9 repelling beads joined by 15 springs

Classical beads a to i move in three dimensions. Each of the springs ab, af, ah, ai, bc, bd, cd, cg, de, ef, eh, ei, fg, gh, gi has the energy r²/2, and each of the 36 pairs of beads adds 1/r, r being their distance. Springs can cross. Enclose the lowest energy E₀.

Bounds are rounded outwards (lower ones down, upper ones up), the best c down, and energies in other dimensions up. Unless stated otherwise, gaps come from the printed bounds, and shares of the gap are rounded so that they add up.

For any w > 0, 1/r ≥ m(w) − wr²/2 with m = (3/2)w^(1/3), and equality at w = 1/r³. Giving each pair a weight w leaves Σ m(w) plus a quadratic form in the positions, with the matrix Ω = L − L(w), where L is the springs' graph Laplacian and L(w) that of the weights. So Ω ⪰ 0 proves E₀ ≥ Σ m(w).

Equal weights. The degrees are 4, 3, 3, 3, 4, 3, 4, 3, 3, and det(λ − L) = λ(λ − 3)⁴(λ − 5)²(λ² − 8λ + 9). Its lowest nonzero root, 1.3542, must cover the eigenvalue 9w of L(w), so w = 0.1504 (rounded down) and E₀ ≥ 28.71.

Paths. There are 15, 21 pairs at graph distances D = 1, 2. Try w = c/D³. By Cauchy–Schwarz a pair's r² is at most D times the sum of r² along a shortest path, so it loads each spring there by c/D², shared equally among such paths. The loads, divided by c, are
ab cg de: 1 + 5/4 = 2.25
af ah ai ef eh ei fg gh gi: 1 + (7/3)/4 = 1.5833
bc bd cd: 1 + 2/4 = 1.5
Loads up to 1 keep Ω ⪰ 0, so c ≈ 0.4444. The unrounded c gives m ≈ 1.1447, 0.5724 and E₀ ≥ 29.19. Testing Ω directly allows c = 0.5862, for 32.01.

Free weights. E is convex in the Gram matrix of the beads, so its minimum in 8 dimensions is easy to find, and its unrounded distances give the best w, here rounded down.
pairs | D | r | w | m | r in 3D
ab cg de | 1 | 1.456 | 0.324 | 1.0302 | 1.44
af ah ai ef eh ei fg gh gi | 1 | 1.223 | 0.546 | 1.2260 | 1.00–1.66
bc bd cd | 1 | 1.130 | 0.692 | 1.3268 | 1.11
ac ad be bg ce dg | 2 | 1.923 | 0.14 | 0.7789 | 1.89
ae ag eg | 2 | 1.399 | 0.365 | 1.0720 | 1.34
bf bh bi cf ch ci df dh di | 2 | 2.140 | 0.102 | 0.7008 | 2.20–2.51
fh fi hi | 2 | 1.416 | 0.351 | 1.0581 | 1.30
Ω has the diagonal 1.028, 0.706, 0.706, 0.706, 1.028, 0.354, 1.028, 0.354, 0.354, and exact elimination finds only the positive pivots 1.03, 0.261, 0.509, 0.006, 0.008, 0.003, 0.005, 0.002. So E₀ ≥ 35.47. Weights of 14 digits (<0.01 s) give 35.48, and with the best of 150 descents in 3D,
35.48 ≤ E₀ ≤ 36.33.

Relative to the upper bound, the gap is 21% with equal weights, 20% with paths, 12% with the best c and 2.3% with free weights. The relaxed optimum spans 5 dimensions (numerically), with Σx² = 5.76, 1.62, 1.62, 1.00, 1.00 along its principal axes. The trial has Σx² = 6.82, 2.36, 2.36. Of the gap, from unrounded values, 10.8% is the quadratic form Ω, and the tangents lose 89.2%, led by the rows of af (78.3%), bf (7.0%) and fh (2.9%). The best energies found in 1D (46.27) and in 2D (38.24) obey the same bound.